Choosing N-representability conditions beyond P, Q and G: 9 electrons in 7 orbitals of the radical [N]=C=CCl

The radical C₂HClN (SMILES [N]=C=CCl, with its heavy atoms numbered from the left). It lies in the xy plane. Bond lengths in Å: C3–Cl 1.69; C3–H 1.08. We keep 9 electrons in 7 localized ROHF/6-31G* orbitals of the doublet, and freeze the other 28. Filled in the mean field: 1 = σ(C3–Cl), 2 = σ(C3–H), 3 = pz(Cl), 4 = p(Cl). Half filled: 5 = pz(N) − pz(C3). Empty: 6 = σ*(C3–Cl), 7 = σ*(C3–H).

H = Σ h_pq E_pq + ½ Σ (pq|rs)(E_pq E_rs − δ_qr E_ps), where E_pq = a_p†a_q + b_p†b_q, and a and b annihilate up and down electrons. Our bounds are for this finite model, defined by these rounded integrals, with h_pq = h_qp, (pq|rs) = (qp|rs) = (rs|pq) and all others zero. Repulsion integrals under 10 were replaced by their mean field. All energies are in millihartree.
h11 = −4423, h22 = −3662, h33 = −3562, h44 = −3538, h55 = −3126, h66 = −3466, h77 = −2688, h12 = −140, h14 = −28, h16 = −20, h17 = −41, h24 = −61, h26 = −126, h27 = −399, h35 = 26, h47 = 8, h67 = −42
(11|11) = 670, (11|22) = 384, (11|33) = 447, (11|44) = 441, (11|55) = 408, (11|66) = 570, (11|77) = 378, (22|22) = 708, (22|33) = 255, (22|44) = 245, (22|55) = 436, (22|66) = 403, (22|77) = 648, (33|33) = 501, (33|44) = 459, (33|55) = 292, (33|66) = 415, (33|77) = 250, (44|44) = 529, (44|55) = 270, (44|66) = 410, (44|77) = 241, (55|55) = 461, (55|66) = 416, (55|77) = 418, (66|66) = 546, (66|77) = 397, (77|77) = 649
(12|12) = 13, (13|13) = 36, (14|14) = 30, (15|15) = 19, (16|16) = 134, (17|17) = 14, (25|25) = 36, (26|26) = 22, (27|27) = 155, (34|34) = 27, (35|35) = 38, (36|36) = 21, (46|46) = 21, (56|56) = 24, (57|57) = 22, (67|67) = 21
(11|12) = 21, (11|16) = 20, (11|24) = 15, (11|26) = 31, (11|27) = 85, (11|35) = −13, (22|12) = 10, (22|14) = 15, (22|16) = 104, (22|17) = 27, (22|24) = −13, (22|27) = 16, (22|35) = −59, (22|47) = 21, (33|16) = −72, (33|26) = 20, (33|27) = 36, (33|35) = 57, (33|47) = −15, (44|16) = −85, (44|26) = 20, (44|27) = 29, (44|35) = 53, (44|47) = −21, (55|12) = 11, (55|16) = 92, (55|27) = 94, (55|35) = −56, (55|67) = −12, (66|12) = 16, (66|16) = 44, (66|26) = 20, (66|27) = 96, (66|35) = −13, (77|14) = 10, (77|16) = 103, (77|17) = 22, (77|24) = −12, (77|26) = −10, (77|27) = −15, (77|35) = −55, (77|47) = 23
(12|16) = 10, (12|26) = 14, (12|27) = 13, (12|67) = 12, (13|15) = −13, (13|25) = −10, (13|36) = −18, (13|56) = −17, (14|46) = −21, (15|25) = 13, (15|56) = 20, (16|27) = 42, (16|35) = −52, (16|47) = 13, (17|26) = 10, (17|67) = 15, (25|56) = 12, (25|57) = 25, (26|67) = 17, (27|35) = −18, (27|67) = −12

How cheaply can we bound the energy E of the lowest doublet to within 0.2? The variational 2-RDM (two-electron reduced density matrix) lower bound, or bootstrap, is a semidefinite program. Its unknowns are the one- and two-body moments (expectation values), and it minimizes ⟨H⟩ under conditions that the true state meets. The moments that it finds, the minimizer, need not be those of any state. They can be taken real, and averaged over spin rotations and the changes of orbitals' signs that leave H unchanged. For an open shell, averaging over rotations makes the program smaller but the bound weaker. We start with the sum rules ⟨N⟩ = 9, ⟨E_pq N⟩ = 9⟨E_pq⟩ and ⟨S²⟩ = ¾, and with ⟨O†O⟩ ≥ 0 for every O that removes two electrons (the P condition), adds two (Q) or moves one (G). At each step we try further conditions, going on to larger ones, up to a limit, if none gains much. We shortlist them by their results, and from that list keep the cheapest that meets the target, or else the cheapest that gains at least half as much as the best.

For orbital 1, say, α1 = a1†a1, β1 = b1†b1, α1′ = 1 − α1, n1 = E11, m1 = 2 − n1, q1 = n1 − 1, S1 is its spin, and z1, s1 and d1 project on zero, single and double occupation. A configuration lists the number of electrons in each orbital. The upper bound comes from a trial state, here the lowest doublet eigenvector, at −19691.721. Its main configurations, with their weights rounded down, are 2222100 97.5%, 2022102 0.71%, 0222120 0.57%, 1212210 0.36%, 2122101 0.19%, 2212200 0.18%. Numbers are computed in floating point unless they are called proved. Proved bounds are rounded outwards. Unproved energies and gains can be off by 1 in their last digit, as we round them so that they add up. Working uses the printed numbers, an expectation value given without working uses the unrounded moments, and a 0 may be a small number rounded.

Step 1. P, Q and G give −19696.927, which leaves a gap of 5.206. We show a few of the moments, rounded, in units of 10⁻⁴. We mostly pick ones that differ a lot from the trial state's, or that a test below depends on.
moment | meaning | trial state | minimizer
d6 | σ*(C3–Cl) doubly occupied | 65 | 98
m1n7 | holes in σ(C3–Cl) times electrons in σ*(C3–H) | 18 | 47
m2n7 | holes in σ(C3–H) times electrons in σ*(C3–H) | 324 | 404
n6n7 | electrons in σ*(C3–Cl) times electrons in σ*(C3–H) | 17 | 105
S5·S6 | spin correlation of orbital 5 and σ*(C3–Cl) | −7 | −31
E61 | an electron from σ(C3–Cl) to σ*(C3–Cl) | −41 | −39
E72² | a pair from σ(C3–H) to σ*(C3–H) | −1693 | −1867
Against the trial state, the minimizer changes the terms of H that move no electrons by +5.19. Among the others, it saves most on moving a pair from σ(C3–H) to σ*(C3–H) (−2.70), then an electron from σ(C3–Cl) to σ*(C3–Cl) (−1.85), then an electron from σ(C3–H) to σ*(C3–H) (−1.03).

Erdahl's T1 condition is ⟨O†O + OO†⟩ ≥ 0 for any sum O of products of three annihilators. The three-body terms cancel. T2 is like T1, but for products of a creator followed by two annihilators. The negative eigenvalues of the whole T1 matrix, over spin orbitals, add up to −566 in those units, with most weight on products of the orbitals 257 (24%), 127 (12%), 156 (12%) and 556 (6%). Those of T2 add up to −3152, led by 6†27 (6%), 2†25 (6%), 6†56 (5%) and 6†16 (5%).

To find the numbered tests, we scan thousands of simple inequalities at the minimizer, and pick a few that it breaks, favouring short ones with a large estimated gain.

(1) W = 2 S1·S6 + S5·S6 vanishes unless σ*(C3–Cl) has an unpaired electron. If only orbital 1 has one too, W ≥ −3/2, and if only 5 has, W ≥ −¾. If both have, W is ¾ in the quartet and −¾ ± ½√3 in the doublets. So, rounding down, W ≥ −(13/8) s6.
⟨(13/8) s6 + 2 S1·S6 + S5·S6⟩ = (13/8)(35) + 2(−33) + (−31) ≈ −40, which is impossible. The trial state gives 32.

(2) An odd number of electrons in σ(C3–Cl), σ(C3–H) and σ*(C3–H) leaves a net spin. With Y = m1 + m2 − n7 − 1 and T = S1 + S2 − S7, Y + 2Tz is odd, so its square is at least 1, and averaging over rotations gives 3Y² + 4T² ≥ 3.
⟨Y²⟩ = ⟨1 − m1 − m2 + 3 n7 + 2 z1 + 2 z2 + 2 d7 + 2 m1m2 − 2 m1n7 − 2 m2n7⟩ = 10000 − 201 − 208 + 3(206) + 2(63) + 2(101) + 2(99) + 2(24) − 2(47) − 2(404) = 9881
⟨T²⟩ = ⟨¾ s1 + ¾ s2 + ¾ s7 + 2 S1·S2 − 2 S1·S7 − 2 S2·S7⟩ = ¾(75) + ¾(6) + ¾(9) + 2(−9) − 2(8) − 2(−2) = 37.5
⟨3Y² + 4T² − 3⟩ = 3(9881) + 4(37.5) − 30000 = −207, which is impossible. The trial state gives 183.

Braces limit O to some orbitals. Three sets in braces give the orbitals for each of O's three factors. Doublet or quartet limits O to that spin. We can ask that a few orbitals have a positive reduced density matrix, with only the electron numbers and spins that the other orbitals can complete. Its higher moments are new unknowns, shared with any other condition on those orbitals.
A condition's cost is its number of Lagrange multipliers: one for an equation or inequality, and r(r + 1)/2 for each spin block with r rows, which makes 3724 for P, Q and G. Its least eigenvalue is that of its matrix at the current minimizer, in the moments' units, with a row for each distinct product of operators. Its gain is the rise in the bound when we add it and solve again. A density matrix has a row for each allowed state. Higher moments are chosen to make the least eigenvalue as large as possible, even where kept conditions share them.
To search for good orbitals for a type of condition, we estimate the gains of many choices, solve with up to three of the most promising, and list the best. Other candidates may just take the orbitals of a numbered test. In all we solve with 15 conditions, and list 7.
condition | cost | least eigenvalue | gain
quartet T2 on {2,5,7} | 45 | −13 | 0.457
T2 on {2,7}†{5}{2,7} | 46 | −58 | 1.133
density matrix of {1,5,6} | 104 | −2.3 | 0.894
density matrix of {2,5,7} | 104 | −4.8 | 1.182
(2) for every choice of orbitals | 105 | – | 0.115
doublet T1 on {5,7}{2,5,6}{2,6,7} | 171 | −57 | 1.218
T1 on {2,5,6,7} | 220 | −57 | 1.683
We keep T2 on {2,7}†{5}{2,7}, and the gap falls to 4.073.

Step 2.
moment | meaning | trial state | minimizer
n6n7 | electrons in σ*(C3–Cl) times electrons in σ*(C3–H) | 17 | 136
S1·S7 | spin correlation of σ(C3–Cl) and σ*(C3–H) | 3 | 15
S2·S3 | spin correlation of σ(C3–H) and pz(Cl) | 0 | 11
S5·S6 | spin correlation of orbital 5 and σ*(C3–Cl) | −7 | −35
E61 | an electron from σ(C3–Cl) to σ*(C3–Cl) | −41 | −44

The negative eigenvalues of T1 add up to −589, led by 257 (19%), 156 (15%), 127 (12%) and 556 (7%). Those of T2 add up to −2977, led by 6†56 (7%), 6†27 (6%), 2†25 (5%) and 5†16 (5%).

(3) While pz(Cl) holds one electron, the other orbitals have spin 0 or 1, to make ½ in all. Then S3·S = ½(S² + S3² − (S − S3)²) is ¾ or −¼. So S3·S ≤ ¾ s3.
⟨S3·S⟩ = ⟨¾ s3 + S1·S3 + S2·S3 + S3·S4 + S3·S5 + S3·S6 + S3·S7⟩ = ¾(68) + (−1) + 11 + 0 + (−2) + 1 + 9 = 69
⟨¾ s3 − S3·S⟩ = ¾(68) − 69 = −18, which is impossible. The trial state gives 0.1.

(4) The spin of σ(C3–Cl) can couple to σ*(C3–H) only while that holds one electron, and S1·S7 is −¾ in a singlet and ¼ in a triplet. So S1·S7 ≤ ¼ s7.
⟨¼ s7 − S1·S7⟩ = ¼(28) − 15 = −8, which is impossible. The trial state gives 6.2. Mixing in 8/14.2 ≈ 56% of the trial state would repair it, so alone it can close at most that much of the gap.

The Brillouin conditions are ⟨[H, E_pq]⟩ = 0, which holds in any eigenstate.
We solve with 20 conditions, and list 10.
condition | cost | least eigenvalue | gain
(4) alone | 1 | – | 0.022
(3) for every choice of orbitals | 7 | – | 0.077
density matrix of {1,7} | 15 | −4.2 | 0.023
Brillouin conditions | 21 | – | 0.016
T1 on {1,2,6} | 37 | −18 | 0.176
quartet T2 on {1,5,6} | 45 | −24 | 0.267
density matrix of {1,5,6} | 104 | −2.4 | 0.627
doublet T1 on {1,2,6,7} | 210 | −25 | 0.845
T2 on {1,2,6}†{5}{1,2,6} | 216 | −45 | 1.035
T1 on {2,5,6,7} | 220 | −30 | 0.674
We keep the density matrix of {1,5,6}, and the gap falls to 3.446.

Step 3.
moment | meaning | trial state | minimizer
m2n6 | holes in σ(C3–H) times electrons in σ*(C3–Cl) | 24 | 115
m2n7 | holes in σ(C3–H) times electrons in σ*(C3–H) | 324 | 365
n6n7 | electrons in σ*(C3–Cl) times electrons in σ*(C3–H) | 17 | 136
E62 | an electron from σ(C3–H) to σ*(C3–Cl) | −38 | −14
E52E65 | electrons from σ(C3–H) to orbital 5 and from orbital 5 to σ*(C3–Cl) | −195 | −813

The negative eigenvalues of T1 add up to −503, led by 257 (24%), 127 (14%), 156 (12%) and 126 (5%). Those of T2 add up to −2518, led by 6†27 (8%), 2†25 (6%), 5†27 (5%) and 6†56 (4%).

(5) An odd number of electrons in σ(C3–H), σ*(C3–Cl) and σ*(C3–H) leaves a net spin. With Y = m2 + n6 − n7 − 1 and T = S2 − S6 − S7, Y + 2Tz is odd, so 3Y² + 4T² ≥ 3.
⟨Y²⟩ = ⟨1 − m2 − n6 + 3 n7 + 2 z2 + 2 d6 + 2 d7 + 2 m2n6 − 2 m2n7 − 2 n6n7⟩ = 10000 − 205 − 227 + 3(194) + 2(87) + 2(79) + 2(83) + 2(115) − 2(365) − 2(136) = 9876
⟨T²⟩ = ⟨¾ s2 + ¾ s6 + ¾ s7 − 2 S2·S6 − 2 S2·S7 + 2 S6·S7⟩ = ¾(31) + ¾(69) + ¾(28) − 2(17) − 2(−2) + 2(−16) = 34
⟨3Y² + 4T² − 3⟩ = 3(9876) + 4(34) − 30000 = −236, which is impossible. The trial state gives 243. So alone it can close at most 236/479 ≈ 49% of the gap.

(6) This tests the amplitude for moving an electron from σ(C3–H) to σ*(C3–Cl) with the T2 operators u = b6†a2a7, v = b7†a2a6 and w = b5†a5a7, writing (u,v) for ⟨u†v + vu†⟩.
(u,u) = ⟨α2β6′α7 + α2′β6α7′⟩ = ⟨½ n7 + ¼ m2n6 − ¼ m2n7 − ¼ n6n7 + ⅓ S2·S6 + ⅓ S2·S7 + ⅓ S6·S7⟩ = ½(194) + ¼(115) − ¼(365) − ¼(136) + ⅓(17) + ⅓(−2) + ⅓(−16) ≈ 0.2
(v,v) = ⟨α2α6β7′ + α2′α6′β7⟩ = ⟨½ n6 − ¼ m2n6 + ¼ m2n7 − ¼ n6n7 + ⅓ S2·S6 + ⅓ S2·S7 + ⅓ S6·S7⟩ = ½(227) − ¼(115) + ¼(365) − ¼(136) + ⅓(17) + ⅓(−2) + ⅓(−16) ≈ 142
(w,w) = ⟨α5β5′α7 + α5′β5α7′⟩ = ⟨½ s5 + ⅔ S5·S7⟩ = ½(9925) + ⅔(−11) ≈ 4955
(u,v) = ⟨−a7†b7†b6a6⟩ = ⟨−½ E76²⟩ = −½(58) = −29
(u,w) = ⟨−a5†b6†b5a2⟩ = ⟨−⅙ E62 − ⅙ E62q5 − ⅓ E52E65⟩ = −⅙(−14) − ⅙(14) − ⅓(−813) = 271
(v,w) = 0
For O = 19u + 3v − w, (O,O) = 361(0.2) + 9(142) + 4955 + 114(−29) − 38(271) − 6(0) ≈ −7299, which is impossible. The trial state gives 5947. So alone it can close at most 7299/13246 ≈ 55% of the gap.

T2′ extends T2 by letting each of its two squares add its own single annihilators, on any of the same orbitals, to O.
We solve with 30 conditions, and list 12. From a long list like this one we also drop some at random, but never the best of all.
condition | cost | least eigenvalue | gain
(6) alone | 1 | – | 0.162
(5) alone | 1 | – | 0.063
(6) with any coefficients | 6 | −20 | 0.163
density matrix of {2,6} | 15 | −4.8 | 0.051
T1 on {2,6,7} | 37 | −10 | 0.267
quartet T2 on {1,2,6} | 45 | −10 | 0.058
density matrix of {2,6,7} | 104 | −2.0 | 0.727
T2 on {1,2,6}†{5}{1,2,6} | 216 | −36 | 0.561
T1 on {2,5,6,7} | 220 | −33 | 0.836
doublet T1 on {2,6}{3,5}{1,2,7} | 253 | −32 | 0.576
quartet T2 on {2,5,6,7} | 300 | −23 | 0.345
T2′ on {2,6,7}†{2,5}{2,7} | 480 | −23 | 0.669
The last addition has raised the gain of T1 on {2,5,6,7} from 0.674 to 0.836. We keep the density matrix of {2,6,7}, and the gap falls to 2.719.

Step 4.
moment | meaning | trial state | minimizer
m2n6 | holes in σ(C3–H) times electrons in σ*(C3–Cl) | 24 | 88
m2n7 | holes in σ(C3–H) times electrons in σ*(C3–H) | 324 | 361
n6n7 | electrons in σ*(C3–Cl) times electrons in σ*(C3–H) | 17 | 78
E62 | an electron from σ(C3–H) to σ*(C3–Cl) | −38 | −14
E72² | a pair from σ(C3–H) to σ*(C3–H) | −1693 | −1761
Against the trial state, the minimizer changes the terms of H that move no electrons by +4.04. Among the others, it saves most on moving a pair from σ(C3–H) to σ*(C3–H) (−1.06), then an electron from σ(C3–H) to σ*(C3–Cl) (−1.03), then two electrons from σ(C3–Cl) and σ(C3–H) to σ*(C3–Cl) and σ*(C3–H) (−0.68).

The negative eigenvalues of T1 add up to −327, led by 257 (25%), 267 (11%), 156 (8%) and 167 (7%). Those of T2 add up to −1743, led by 2†25 (5%), 6†27 (4%), 5†27 (4%) and 5†16 (4%).

(7) This tests the amplitude for moving two electrons from σ(C3–H) and σ*(C3–Cl) to σ(C3–Cl) and σ*(C3–H) with the T1 operators u = a2a6b7, v = a2b6a7, w = a1a7b7 and x = b2a6a7.
(u,u) = ⟨α2α6β7 + α2′α6′β7′⟩ = ⟨½ m2 − ¼ m2n6 − ¼ m2n7 + ¼ n6n7 + ⅓ S2·S6 − ⅓ S2·S7 − ⅓ S6·S7⟩ = 9
(v,v) = ⟨α2β6α7 + α2′β6′α7′⟩ = ⟨½ m2 − ¼ m2n6 − ¼ m2n7 + ¼ n6n7 − ⅓ S2·S6 + ⅓ S2·S7 − ⅓ S6·S7⟩ = 8
(w,w) = ⟨α1α7β7 + α1′α7′β7′⟩ = ⟨½ m1 + d7 − ½ m1n7⟩ = 152
(x,x) = ⟨β2α6α7 + β2′α6′α7′⟩ = ⟨½ m2 − ¼ m2n6 − ¼ m2n7 + ¼ n6n7 − ⅓ S2·S6 − ⅓ S2·S7 + ⅓ S6·S7⟩ = 8
(u,v) = ⟨−a6†b7†b6a7⟩ = ⟨⅔ S6·S7⟩ = −1
(u,w) = ⟨a1†a7†a6a2⟩ = ⟨⅙ E12E76 − ⅙ E72E16⟩ = −47
(u,x) = ⟨−a2†b7†b2a7⟩ = ⟨⅔ S2·S7⟩ = −1
(v,w) = ⟨−a1†b7†b6a2⟩ = ⟨−⅓ E12E76 − ⅙ E72E16⟩ = 33
(v,x) = ⟨−a2†b6†b2a6⟩ = ⟨⅔ S2·S6⟩ = 0
(w,x) = ⟨a1†b7†b2a6⟩ = ⟨⅙ E12E76 + ⅓ E72E16⟩ = 14
For O = 5u − 3v + 2w − 2x, (O,O) = 25(9) + 9(8) + 4(152) + 4(8) − 30(−1) + 20(−47) − 20(−1) − 12(33) + 12(0) − 8(14) = −461, which is impossible. The trial state gives 107.

We solve with 26 conditions, and list 10.
condition | cost | least eigenvalue | gain
(7) with any coefficients | 10 | −11 | 0.106
density matrix of {2,4,7} | 104 | −0.28 | 0.072
T2 on {5}†{1,2,7}{1,2,6,7} | 141 | −21 | 0.396
T1 on {2,5,6,7} | 220 | −17 | 0.315
quartet T2 on {1,2,6,7} | 300 | −11 | 0.173
doublet T1 on {1,5,6}{2,6,7}{1,2,6,7} | 561 | −20 | 0.626
density matrix of {1,2,6,7} | 847 | −0.67 | 1.327
T1 on {1,2,5,6,7} | 875 | −20 | 0.847
T2 on {1,2,6,7}†{2,5}{2,6,7} | 1200 | −25 | 0.539
T1 on {1,5,6}{2,6,7}{1,2,4,6,7} | 1446 | −21 | 0.797
We keep the density matrix of {1,2,6,7}, and the gap falls to 1.392.

Step 5.
moment | meaning | trial state | minimizer
m2m3 | holes in σ(C3–H) times holes in pz(Cl) | 4 | 54
m2q5 | holes in σ(C3–H) times excess electrons in orbital 5 | 4 | 65
S2·S3 | spin correlation of σ(C3–H) and pz(Cl) | 0 | 9
S3·S7 | spin correlation of pz(Cl) and σ*(C3–H) | 0 | 8
E62 | an electron from σ(C3–H) to σ*(C3–Cl) | −38 | −45

The negative eigenvalues of T1 add up to −182, led by 257 (28%), 367 (16%), 267 (10%) and 467 (8%). Those of T2 add up to −892, led by 2†25 (5%), 2†36 (5%), 7†57 (4%) and 2†27 (3%).

(8) Let T = S3 + S4, the spin of pz(Cl) and p(Cl), and R = S − T. They must couple to spin ½, so T·S = ½(S² + T² − R²) is 0 if T² = 0, and otherwise has these ranges: T² = ¾, −¼ to ¾; T² = 2, −½ to 1. So T² − T·S ≥ 0.
⟨T·R⟩ = ⟨S1·S3 + S2·S3 + S3·S5 + S3·S6 + S3·S7 + S1·S4 + S2·S4 + S4·S5 + S4·S6 + S4·S7⟩ = −1 + 9 + (−1) + 2 + 8 + 0 + 2 + 1 + 0 + (−4) = 16
With T·S = T² + T·R, ⟨T² − T·S⟩ = ⟨−T·R⟩ = −16, which is impossible. The trial state gives 1.6.

We solve with 23 conditions, and list 11.
condition | cost | least eigenvalue | gain
(8) alone | 1 | – | 0.066
(8) for every choice of orbitals | 21 | – | 0.066
density matrix of {2,5,7} | 104 | −0.63 | 0.111
T1 on {2,5,6,7} | 220 | −9.0 | 0.176
T2 on {3,5}†{1,2,6,7}{1,2,6,7} | 606 | −16 | 0.244
density matrix of {2,5,6,7} | 847 | −0.41 | 0.522
T1 on {1,2,5,6,7} | 875 | −10 | 0.266
quartet T2 on {1,2,5,6,7} | 1275 | −8.1 | 0.142
doublet T1 on {5,6,7}{1,2,5,7}{2,3,5,7} | 1326 | −14 | 0.242
T1 on {5,7}{2,5,6,7}{1,2,3,4,6,7} | 1675 | −15 | 0.375
T1 on {1,2,4,5,6,7} | 2695 | −12 | 0.397
We keep the density matrix of {2,5,6,7}, and the gap falls to 0.870.

Step 6.
moment | meaning | trial state | minimizer
n6 | electrons in σ*(C3–Cl) | 194 | 209
m2q5 | holes in σ(C3–H) times excess electrons in orbital 5 | 4 | 17
m4n7 | holes in p(Cl) times electrons in σ*(C3–H) | 3 | 12
E42 | an electron from σ(C3–H) to p(Cl) | 5 | 14
E61E74 | electrons from σ(C3–Cl) to σ*(C3–Cl) and from p(Cl) to σ*(C3–H) | −255 | −413

The negative eigenvalues of T1 add up to −68, led by 467 (23%), 257 (22%), 267 (8%) and 156 (8%). Those of T2 add up to −363, led by 2†25 (6%), 2†46 (5%), 5†27 (4%) and 2†47 (4%).

(9) This tests the amplitude for moving an electron from σ(C3–H) to p(Cl) with the T1 operators u = a4a6a7 and v = a2a6a7.
(u,u) = ⟨α4α6α7 + α4′α6′α7′⟩ = ⟨½ m4 − ¼ m4n6 − ¼ m4n7 + ¼ n6n7 + ⅓ S4·S6 + ⅓ S4·S7 + ⅓ S6·S7⟩ = ½(13) − ¼(20) − ¼(12) + ¼(20) + ⅓(0) + ⅓(−5) + ⅓(−7) = −0.5, which is already impossible
(v,v) = ⟨α2α6α7 + α2′α6′α7′⟩ = ⟨½ m2 − ¼ m2n6 − ¼ m2n7 + ¼ n6n7 + ⅓ S2·S6 + ⅓ S2·S7 + ⅓ S6·S7⟩ = ½(192) − ¼(31) − ¼(332) + ¼(20) + ⅓(4) + ⅓(−3) + ⅓(−7) = 8.25
(u,v) = ⟨−a4†a2 + a4†a2α6 + a4†a2α7⟩ = ⟨−½ E42 + ⅙ E42n6 + ⅙ E42n7 − ⅙ E62E46 − ⅙ E72E47⟩ = −½(14) + ⅙(−4) + ⅙(17) − ⅙(−2) − ⅙(1) ≈ −4.7
For O = 3u + v, (O,O) = 9(−0.5) + 8.25 + 6(−4.7) = −24.45, which is impossible. The trial state gives 19.5.

We solve with 20 conditions, and list 12.
condition | cost | least eigenvalue | gain
(9) with any coefficients | 3 | −2.8 | 0.037
Brillouin conditions | 21 | – | 0.006
T1 on {2,4,6,7} | 220 | −2.8 | 0.050
density matrices of {1,3,5}, {2,4,7}, {3,5,6} and {4,5,7} | 416 | −0.19 | 0.165
T2 on {1,2,4}†{6,7}{1,2,4} | 837 | −2.3 | 0.048
doublet T1 on {1,4,5,6}{1,2,5,6,7}{1,2,5,6,7} | 2016 | −6.7 | 0.126
T1 on {1,2,4,5,6,7} | 2695 | −6.7 | 0.155
doublet T1 | 6328 | −9.7 | 0.226
all of T1 | 6958 | −9.7 | 0.231
T2′ on {1,2,4,5,6,7} | 30201 | −11 | 0.424
T2′ on {1,3,4,5,6,7}†{2,4,5,6,7}{1,2,3,4,5,6,7} | 47730 | −10 | 0.429
T2 on {1,2,4,5,6,7}†{1,2,3,4,5,6,7}{1,2,3,4,5,6,7} | 51366 | −14 | 0.454
We keep all of T1, and the gap falls to 0.639.

Step 7. The unit is now 10⁻⁵.
moment | meaning | trial state | minimizer
z4 | p(Cl) empty | 26 | 33
m2q5 | holes in σ(C3–H) times excess electrons in orbital 5 | 38 | 138
q5n7 | excess electrons in orbital 5 times electrons in σ*(C3–H) | 33 | 123
S4·S7 | spin correlation of p(Cl) and σ*(C3–H) | −15 | −37
E61E74 | electrons from σ(C3–Cl) to σ*(C3–Cl) and from p(Cl) to σ*(C3–H) | −2551 | −3597
Against the trial state, the minimizer changes the terms of H that move no electrons by +1.32. Among the others, it saves most on moving two electrons from σ(C3–Cl) and p(Cl) to σ*(C3–Cl) and σ*(C3–H) (−0.27), then two electrons from σ(C3–Cl) and pz(Cl) to orbital 5 and σ*(C3–Cl) (−0.26), then two electrons from σ(C3–Cl) and σ(C3–H) to σ*(C3–Cl) and σ*(C3–H) (−0.20).

The negative eigenvalues of T2 add up to −1218, led by 4†47 (5%), 3†46 (4%), 1†46 (4%) and 6†56 (4%).

(10) The spin of σ*(C3–H) can couple to p(Cl) only while that holds one electron. So S4·S7 ≥ −¾ s4.
⟨¾ s4 + S4·S7⟩ = ¾(37) + (−37) = −9.25, which is impossible. The trial state gives 3.4.

condition | cost | least eigenvalue | gain
(10) for every choice of orbitals | 42 | – | 0.006
quartet T2 | 10878 | −12 | 0.055
T2 on {1,2,4,5,6,7}†{1,2,3,4,5,6,7}{1,2,3,4,5,6,7} | 51366 | −43 | 0.256
all of T2 | 69874 | −46 | 0.350
We keep T2 on {1,2,4,5,6,7}†{1,2,3,4,5,6,7}{1,2,3,4,5,6,7}, and the gap falls to 0.383.

We stop here, as the conditions have grown too costly.

These seven additions cost 60272, and fall short of the target. Leaving out each addition in turn would lose 0.000, 0.002, 0.000, 0.144, 0.022, 0.033 and 0.256. For comparison, P, Q and G would leave 1.658 with all of T1 at a cost of 6958, or 0.094 with all of T2′ at a cost of 74781.

For the member of the multiplet with Sz = S, which S₊ annihilates, instead of the average over rotations, P, Q and G alone would cost 10675 and leave an energy gap of 1.907.

For the conditions that we kept, the Lagrange multipliers write H as a constant plus terms with nonnegative expectation values (a sum-of-squares certificate, too long to print). Rounding them and the trial state, checking in exact arithmetic and rounding the result outwards proves −19692.105 ≤ E ≤ −19691.721.
Evaluating the certificate in the trial state shows where the remaining gap is, rounded so as to add up: 0.005 in P, 0.054 in Q, 0.157 in G, 0.001 in the density matrix of {1,5,6}, 0.022 in the density matrix of {1,2,6,7}, 0.008 in the density matrix of {2,5,6,7}, 0.024 in all of T1 and 0.112 in T2 on {1,2,4,5,6,7}†{1,2,3,4,5,6,7}{1,2,3,4,5,6,7}. The other conditions have under 0.001 each.